Order of two Bloch levels at Γ in a square lattice with plane group p4gm

A particle in the infinite continuum has H = −∇² + V, with

V = −1.5 C₁ − 0.8 C₂ − 0.6 C₃
C₁ = cos x cos y
C₂ = cos 2x + cos 2y
C₃ = sin 2x sin y − sin x sin 2y

Lengths are in units of a/2π and energies of (2πħ/a)²/2m, for a square of side a. Reciprocal vectors G = (h, j) have integer entries, and |G|² = h² + j².

At Bloch vector k = (0, 0), sector A is even under (x, y) → (−y + π, −x + π), and odd under (−x + π, y + π). Sector B is odd under (−y + π, −x + π) and (−x + π, y + π). Bound their lowest levels, E_A and E_B, and Δ = E_B − E_A.

Bounds are rounded outwards (lower ones down, upper ones up). Percentages and bounds on Δ come from the printed numbers.

Term by term V ≥ −(1.5×1 + 0.8×2 + 0.6×2) = −4.3, and subdividing the cell proves V ≥ v = −3.11.

Sector A has symmetrized waves of kinetic energy 1, 2, 5, …, of which seven are needed.

function | kinetic energy t | mean square
f₁ = cos x − cos y | 1 | 1
f₂ = sin x sin y | 2 | 1/4
f₃ = cos 2x cos y − cos x cos 2y | 5 | 1/2
f₄ = sin 2x sin 2y | 8 | 1/4
f₅ = cos 3x − cos 3y | 9 | 1
f₆ = sin 3x sin y + sin x sin 3y | 10 | 1/2
f₇ = cos 3x cos 2y − cos 2x cos 3y | 13 | 1/2

C₁f₁ = −(1/2) f₁ + (1/2) f₃
C₂f₁ = (1/2) f₁ − f₃ + (1/2) f₅
C₃f₁ = f₂ − f₄ + (1/2) f₆
Vf₁ = 0.35 f₁ − 0.6 f₂ + 0.05 f₃ + 0.6 f₄ − 0.4 f₅ − 0.3 f₆
C₁f₂ = (1/4) f₄
C₂f₂ = −f₂ + (1/2) f₆
C₃f₂ = (1/4) f₁ + (1/4) f₃ − (1/4) f₅ + (1/4) f₇
Vf₂ = −0.15 f₁ + 0.8 f₂ − 0.15 f₃ − 0.375 f₄ + 0.15 f₅ − 0.4 f₆ − 0.15 f₇

So f₁ has energy θ = 1 + 0.35 = 1.35, and squared couplings (after normalization) w₂ = 0.6²/4 = 0.09, w₃ = 0.05²/2 = 0.00125, w₄ = 0.6²/4 = 0.09, w₅ = 0.4² = 0.16 and w₆ = 0.3²/2 = 0.045. Orthogonal to f₁ and f₂, H ≥ t + v ≥ 5 − 3.11 = 1.89. So E = 1.23 is a lower bound if the Schur complement of H − E on f₁ and f₂ is nonnegative. Each other function lowers that by at most the product of its couplings over t + v − E, which leaves [[a, b], [b, c]], with
a = 0.12 − 0.00125/0.66 − 0.09/3.66 − 0.16/4.66 − 0.045/5.66 ≥ 0.051
c = 0.3925 − 0.01125/0.66 − (9/256)/3.66 − 0.0225/4.66 − 0.08/5.66 − 0.01125/8.66 ≥ 0.345
|b| = |−0.15 + 0.00375/0.66 + 0.05625/3.66 + 0.06/4.66 − 0.06/5.66| ≤ 0.127
As a > 0 and ac ≥ b², E_A ≥ 1.23. From above, f₁ + u f₂ has energy (1.35 − 0.3 u + 0.7 u²)/(1 + 0.25 u²), and u = 0.4 gives E_A ≤ 1.30.

Sector B starts at t = 1, 5, 9, …, of which seven are needed.

function | t | mean square
g₁ = cos x + cos y | 1 | 1
g₂ = cos 2x cos y + cos x cos 2y | 5 | 1/2
g₃ = cos 3x + cos 3y | 9 | 1
g₄ = sin 3x sin y − sin x sin 3y | 10 | 1/2
g₅ = cos 3x cos 2y + cos 2x cos 3y | 13 | 1/2
g₆ = cos 4x cos y + cos x cos 4y | 17 | 1/2
g₇ = sin 4x sin 2y − sin 2x sin 4y | 20 | 1/2

C₁g₁ = (1/2) g₁ + (1/2) g₂
C₂g₁ = (1/2) g₁ + g₂ + (1/2) g₃
C₃g₁ = (1/2) g₄
Vg₁ = −1.15 g₁ − 1.55 g₂ − 0.4 g₃ − 0.3 g₄
C₁g₂ = (1/4) g₁ + (1/4) g₂ + (1/4) g₃ + (1/4) g₅
C₂g₂ = (1/2) g₁ + (1/2) g₂ + (1/2) g₅ + (1/2) g₆
C₃g₂ = −(1/2) g₄ + (1/4) g₇
Vg₂ = −0.775 g₁ − 0.775 g₂ − 0.375 g₃ + 0.3 g₄ − 0.775 g₅ − 0.4 g₆ − 0.15 g₇

Here θ = 1 − 1.15 = −0.15, and w₂ = 1.55²/2 = 1.20125, w₃ = 0.4² = 0.16 and w₄ = 0.3²/2 = 0.045. Keeping g₁ and g₂, with E = −0.458 below 9 − 3.11:
a = 0.308 − 0.16/6.348 − 0.045/7.348 ≥ 0.2766
c = 2.3415 − 0.140625/6.348 − 0.045/7.348 − 0.3003125/10.348 − 0.08/14.348 − 0.01125/17.348 ≥ 2.2779
|b| = |−0.775 − 0.15/6.348 + 0.045/7.348| ≤ 0.7926
As a > 0 and ac ≥ b², E_B ≥ −0.458. From above, g₁ + u g₂ has energy (−0.15 − 1.55 u + 2.1125 u²)/(1 + 0.5 u²), and u = 0.33 gives E_B ≤ −0.409.

So far −1.758 ≤ Δ ≤ −1.639, which already puts B lower. Now let P project on a sector's n functions of least kinetic energy, listed above or not. Ritz's upper bound ignores the rest. Schur's lower bound keeps the couplings to them, but lowers V to −3.11 among them. Aronszajn's lowers W = V + 3.11 ≥ 0 to WP(PWP)⁻¹PW, and also bounds the second level, which Temple's inequality needs.

sector | n | Ritz (upper) | Schur | Aronszajn | Temple | (upper − best lower)/splitting | time
A | 1 | 1.35 | −1.15 | −1.13 | no bound | 146% | 4 ms
A | 3 | 1.291 | 1.234 | 1.235 | 1.098 | 3.3% | 3 ms
A | 7 | 1.25895 | 1.25878 | 1.25878 | 1.25733 | 0.010% | 3 ms
A | 16 | 1.25881276 | 1.25881266 | 1.25881266 | 1.25881064 | 5.9×10⁻⁶% | 3 ms
B | 1 | −0.15 | −0.66 | −0.57 | −0.62 | 25% | 3 ms
B | 3 | −0.4370 | −0.4451 | −0.4448 | −0.4539 | 0.46% | 3 ms
B | 7 | −0.443315 | −0.443364 | −0.443363 | −0.443550 | 0.0028% | 3 ms
B | 16 | −0.44335900 | −0.44335902 | −0.44335902 | −0.44335908 | 1.2×10⁻⁶% | 3 ms

Hence −1.70217178 ≤ Δ ≤ −1.70217166, and B is lower. Among all the levels at this k (uncertified), E_A is band 5 and E_B is band 2.

First-order perturbation theory gives Δ = −1.5. Second order gives 1.35 − 0.09/1 − 0.00125/4 − 0.09/7 − 0.16/8 − 0.045/9 ≈ 1.222 for A, which is provably too low, by about 2.2% of |Δ|. For B it gives −0.15 − 1.20125/4 − 0.16/8 − 0.045/9 ≈ −0.475, which is provably too low, by about 1.9% of |Δ|.

Against E_A ≈ 1.2588127, at n = 7 the Ritz value, 1.2589497, is 0.0001370 too high and the Schur bound, 1.2587845, is 0.0000282 too low. The omitted part of the state has mean kinetic energy 18 and mean potential −0.3 (uncertified), where the bound assumes −3.11. Giving every omitted function the least of their kinetic energies, 17, makes the Schur bound 1.2587580, which multiplies its error by 1.9. Using the floor −4.3 instead makes the Schur bound 1.2587690, which multiplies its error by 1.5.